Is there a bond in the 2pσ state of CH⁶⁺?

An electron in ℝ³ has H = −½Δ − 6/r_A − 1/r_B in atomic units, with A and B fixed R apart. In ξ = (r_A+r_B)/R and η = (r_B−r_A)/R, the level that becomes 2p in the united atom, 2pσ, has axial angular momentum m = 0, no node in ξ and one node in η. With its energy E(R), does W = E + 6/R have a well, or dip under its limit at infinite R?

Bounds are rounded outwards (lower ones down, upper ones up), with distances after "good to" rounded up. The percentage and the limit on t come from the printed numbers, and are rounded down.

1sσ and 2pσ never cross, so at large R they end at −18 (n = 1 on A) and −9/2 (n = 2 on A), 2pσ with parabolic numbers n₁ = 0, n₂ = 1. There W ≈ −9/2 + 5/R − 1/(2R²) − 1/(6R³) (uncertified), which repels at long range through the charges 1 and 5 of the fragments.

With E = −2p²/R², 2r_Ar_B(H−E) is the sum of X = −∂(ξ²−1)∂ + p²(ξ²−1) − 7Rξ on ξ > 1 and Y = −∂(1−η²)∂ + p²(1−η²) − 5Rη on |η| < 1. X's lowest eigenvalue α and Y's second β grow with p and cancel at the level, so 2pσ lies above a trial energy exactly when α + β > 0 there. On Laguerre and Legendre series, X and Y are diagonal plus a sum of squares. Dropping the squares beyond a cut gives exact floors under α and β, and zeroing the coefficients beyond it gives ceilings. At R = 1, cuts at N Laguerre and L Legendre terms give:
N | L | W ≥ | W ≤ | above −9/2?
2 | 3 | −1.34 | 0.29 | yes
2 | 5 | −0.11 | −0.04 | yes
2 | 7 | −0.05 | −0.04 | yes

By the virial theorem the product RE falls as R grows, with slope −⟨−½Δ⟩. So a floor under E at R keeps W ≥ −9/2 inwards as far as (RE + 6)/(−9/2). From R = 12:
E(12) ≥ −4.59, so RW ≥ 12×(−4.59) + 6 = −49.08, good to 11.
E(11) ≥ −4.6, so RW ≥ 11×(−4.6) + 6 = −44.6, good to 10.
E(10) ≥ −4.61, so RW ≥ 10×(−4.61) + 6 = −40.1, good to 9.
E(9) ≥ −4.62, so RW ≥ 9×(−4.62) + 6 = −35.58, good to 8.
E(8) ≥ −4.64, so RW ≥ 8×(−4.64) + 6 = −31.12, good to 7.
E(7) ≥ −4.66, so RW ≥ 7×(−4.66) + 6 = −26.62, good to 6.
E(6) ≥ −4.69, so RW ≥ 6×(−4.69) + 6 = −22.14, good to 5.
E(5) ≥ −4.73, so RW ≥ 5×(−4.73) + 6 = −17.65, good to 4.
E(4) ≥ −4.79, so RW ≥ 4×(−4.79) + 6 = −13.16, good to 3.
E(3) ≥ −4.9, so RW ≥ 3×(−4.9) + 6 = −8.7, good to 2.
E(2) ≥ −5.17, so RW ≥ 2×(−5.17) + 6 = −4.34, good to 1.
E(1) ≥ −6.05, so RW ≥ 1×(−6.05) + 6 = −0.05, good to 0.02.
E(0.3) ≥ −6.45, so RW ≥ 0.3×(−6.45) + 6 = 4.065, which isn't negative.
These 13 steps (60 ms) prove W ≥ −9/2 for all R ≤ 12. They exclude neither a well above −9/2 nor one beyond 12. The 5/R alone would allow steps of 5/(9/2) ≈ 1.11; the first is 1, and the shortest but the last 0.98.

At R = 1, E ≤ −6.045 lies at least 1.54 under −9/2, which is at least 25.6% of the repulsion 6/1. Multiplying both charges by t and dividing R by t multiplies E by t² and the repulsion by t³, so 2pσ would dip under its limit for t < 0.256.